Certifying the spin gap of a star with 4 arms in the attractive Hubbard model

The five sites have one orbital each, and the four bonds are 1–2, 1–3, 1–4 and 1–5. The Hamiltonian is H = −t Σ hᵢⱼ + U Σ nᵢ↑nᵢ↓, where hᵢⱼ = Σσ (c†ᵢσ cⱼσ + h.c.) hops along a bond. Here t = 1 and U = −4, so energies are in units of t.

For three electrons in this finite lattice model, E(S) is the lowest energy with total spin S. Which spin lies lowest, and by how much?

Bounds are rounded outwards (lower ones down, upper ones up, after a tiny safety margin that can shift even round values). Gaps and percentages come from the rounded numbers.

The one-electron levels are ±2 and 0 (three times), so three free electrons leave an open shell, with one in the three orbitals at 0. That level is spanned by |2⟩ − |3⟩, |2⟩ − |4⟩ and |2⟩ − |5⟩.

S | multiplets | free electrons | E(S) ≤ (numerical eigenvector)
1/2 | 40 | −4.00 | −6.708
3/2 | 10 | −2.00 | −1.999

The trial states suggest Δ = E(3/2) − E(1/2) ≈ 4.709, but a positive lower bound on Δ needs a lower bound on E(3/2) above −6.708. We minimize ⟨H⟩ over moments for which ⟨A†B⟩ is a positive semidefinite matrix, and verify the dual solution in interval arithmetic. The sector enters as ⟨A†Z⟩ = 0 for Z = Σnᵢ − 3 and the total Sᶻ − S and S⁺, which annihilate a multiplet's top state. Operators that lead to an impossible sector are set to annihilate the state. Moments are averaged over the 24 permutations of the sites that preserve H. Rung 0 draws A and B from 1, cᵢσ, nᵢ, nᵢ↑nᵢ↓, cᵢ↑cᵢ↓ and the spins Sᵢ, and each later rung adds a family, all together with adjoints, spin-rotated images and i ↔ j.

rung | added | moments | seconds | E(1/2) ≥ | E(3/2) ≥ | Δ ≥ | Δ ≤
0 | – | 29 and 29 | 0.07 | −8.001 | −2.001 | 4.707 | 6.002
1 | nᵢ↓cᵢ↑ on the 5 sites | 39 and 39 | 0.07 | −6.864 | −2.001 | 4.707 | 4.865
2 | c†ⱼ↓cᵢ↑cᵢ↓ on the 4 bonds | 52 and 52 | 0.08 | −6.785 | −2.001 | 4.707 | 4.786
3 | nᵢcⱼ↑ on the 4 bonds | 65 and 65 | 0.09 | −6.759 | −2.001 | 4.707 | 4.760
4 | c†ᵢσ cⱼσ′ and cᵢσ cⱼσ′ on the 4 bonds | 74 and 74 | 0.1 | −6.727 | −2.001 | 4.707 | 4.728

Rung 0 is the first to prove Δ > 0, and the last bracket is 0.45% as wide as the expected gap. So the ground state is a doublet, and these bounds put every other spin at least 4.707 higher. Here the sectors are small enough for verified Cholesky factorizations of H − E. With the numerical eigenvectors they give −6.7088 ≤ E(1/2) ≤ −6.7087 and −2.0001 ≤ E(3/2) ≤ −1.9999, so 4.7086 ≤ Δ ≤ 4.7089. The differences of each rung's two lower bounds, 4.863, 4.784, 4.758 and 4.726 from rung 1 on, are only estimates. At rung 4, a rotation-invariant mixture with only ⟨S²⟩ ≥ 15/4 has 39 moments and gives E(3/2) ≥ −5.681, a loss of 3.680. Keeping Sᶻ = 3/2 but dropping the condition on S⁺ gives −2.001, with no loss at these digits.

Some uncertified moments at rung 4, beside the symmetry-averaged trial states', are:

moment | S = 1/2, optimum | S = 1/2, trial | S = 3/2, optimum | S = 3/2, trial
⟨Sᶻ₁⟩ | 0.117 | 0.120 | 0.250 | 0.250
⟨Sᶻ₂⟩ | 0.096 | 0.095 | 0.312 | 0.312
⟨h₁₂⟩ | 0.823 | 0.823 | 0.500 | 0.500
electrons per orbital at −2.000 | 1.717 | 1.718 | 1.000 | 1.000
electrons per orbital at 0.000 | 0.404 | 0.403 | 0.667 | 0.667
electrons per orbital at 2.000 | 0.070 | 0.072 | 0.000 | 0.000

For other values of U the first rungs give these lower bounds on Δ.

U | E(1/2) ≤ | E(3/2) ≤ | difference | rung 1 | rung 2 | rung 3 | rung 4
−8 | −10.376 | −1.999 | 8.377 | 8.375 | 8.375 | 8.375 | 8.375
−2 | −5.139 | −1.999 | 3.140 | 3.138 | 3.138 | 3.138 | 3.138
1 | −3.623 | −1.999 | 1.624 | 1.622 | 1.622 | 1.622 | 1.622
2 | −3.351 | −1.999 | 1.352 | 1.350 | 1.350 | 1.350 | 1.350
4 | −3.011 | −1.999 | 1.012 | 1.010 | 1.010 | 1.010 | 1.010
8 | −2.700 | −1.999 | 0.701 | 0.699 | 0.699 | 0.699 | 0.699
16 | −2.488 | −1.999 | 0.489 | 0.487 | 0.487 | 0.487 | 0.487